Levels of the one-dimensional well e^(−x²) + 4x²e^(−4x²), from integrals of the potential

On the whole line, H = −d²/dx² − g v(x), with v = e^(−x²) + 4x²e^(−4x²). Write its levels as −κ², with κ₁ > κ₂ > …. Bound κ₁ for g = 0.25, 0.8, 2.1, 4, 8 and 20, using only integrals of v and its derivatives. Relative errors are in brackets.

Bounds are rounded outwards (lower ones down, upper ones up). Percentages come from the printed numbers.

The Faddeev–Zakharov trace identities say that Σκ = I₁ + m₀, Σκ³ = I₃ − 3m₂, Σκ⁵ = I₅ + 5m₄ and Σκ⁷ = I₇ − 7m₆. The I are the Korteweg–de Vries integrals below, and mₙ = −∫₀^∞ kⁿ ln|t(k)| dk/π, where t is the transmission amplitude. Since |t| ≤ 1, the mₙ are moments of a positive measure, and dropping them gives bounds that alternate in direction.

Here v′ = (8x − 32x³)e^(−4x²) − 2x e^(−x²) and v″ = (4x² − 2)e^(−x²) + (8 − 160x² + 256x⁴)e^(−4x²). Over the whole line, and enclosed in interval arithmetic,
∫v = 5√π/4 ≈ 2.215567
∫v² = 4√5 √π/25 + 35√2 √π/64 ≈ 2.0049447
∫v³ = (64 + 72√6 + 149√3)√π/432 ≈ 2.045046
∫v⁴ ≈ 2.174176
∫v′² = (256√5 + 1875√2)√π/2000 ≈ 2.857270
∫vv′² = (256 + 27√6 + 141√3)√π/486 ≈ 2.065512
∫v″² = 63√2 √π/4 ≈ 39.47940

I₁ = (1/4)∫gv ≈ 0.5538918g
I₃ = (3/16)∫g²v² ≈ 0.3759271g²
I₅ = (5/32)∫(g³v³ − g²v′²/2) ≈ 0.3195384g³ − 0.2232242g²
I₇ = (35/256)∫(g⁴v⁴ − 2g³vv′² + g²v″²/5) ≈ 0.2972506g⁴ − 0.5647884g³ + 1.079515g²

For g ≤ 2.1 there is exactly one level: I₁ > 0 requires one, a wall at x = 0 removes at most one, and a validated node count finds none on either side of it. So κ₁ lies above I₁ and I₅^(1/5) (if I₅ > 0), and below I₃^(1/3) and I₇^(1/7). Cauchy–Schwarz does better: m₂² ≤ m₀m₄ raises the lower bound, and m₄² ≤ m₂m₆ lowers the upper one. Errors are measured from the middle of the node count's interval.
- g = 0.25: the four integrals are about 0.138473, 0.0234954, −0.00895873 and 0.0598060. So κ₁ is above 0.138 (41%), and below 0.287 (23%) and 0.669 (186%). Cauchy–Schwarz leaves 0.161 (31%) to 0.280 (20%), and node counting gives 0.2335 < κ₁ < 0.2336.
- g = 0.8: the four integrals are about 0.443113, 0.240593, 0.0207402 and 0.523472. So κ₁ is above 0.443 (26%) and 0.460 (23%), and below 0.622 (4.2%) and 0.912 (53%). Cauchy–Schwarz leaves 0.549 (8.0%) to 0.616 (3.2%), and node counting gives 0.5967 < κ₁ < 0.5968.
- g = 2.1: the four integrals are about 1.16317, 1.65784, 1.97483 and 5.31112. So κ₁ is above 1.163 (0.96%) and 1.145 (2.5%), and below 1.1836 (0.80%) and 1.270 (8.2%). Cauchy–Schwarz leaves 1.1705 (0.32%) to 1.1765 (0.19%), and node counting gives 1.17424 < κ₁ < 1.17425.

With any number of levels, κ₁³ ≤ I₃, κ₁⁷ ≤ I₇ and κ₁² ≥ I₅/I₃. If κ₁³ has to exceed I₃/2, then κ₁⁵ + (I₃ − κ₁³)^(5/3) ≥ I₅ is stronger.
- g = 4: the four integrals are about 2.21557, 6.01483, 16.8789 and 57.2219. So κ₁ is below 1.819 (2.9%) and 1.783 (0.91%), and above 1.675 (5.2%) and 1.749 (1.0%). As I₁ exceeds the best upper bound, there are at least two levels. Node counting gives 1.7669 < κ₁ < 1.7670, and numerically κ ≈ 1.767 and 0.6979, whose cubes make up 97% of I₃.
- g = 8: the four integrals are about 4.43113, 24.0593, 149.317 and 997.456. So κ₁ is below 2.89 (8.5%) and 2.682 (0.70%), and above 2.49 (6.5%) and 2.66240 (0.035%). As I₁ exceeds the best upper bound, there are at least two levels. Node counting gives 2.663332 < κ₁ < 2.663333, and numerically κ ≈ 2.6633, 1.7277 and 0.077207, whose cubes make up 99.96% of I₃.
- g = 20: the four integrals are about 11.0778, 150.371, 2467.02 and 43473.6. So κ₁ is below 5.32 (20%) and 4.60 (3.7%), and above 4.05 (8.7%). As I₁ exceeds twice the best upper bound, there are at least three levels. Node counting gives 4.434 < κ₁ < 4.435, and numerically κ ≈ 4.4346, 3.6960, 2.2815 and 0.89305, whose cubes make up 99.9% of I₃.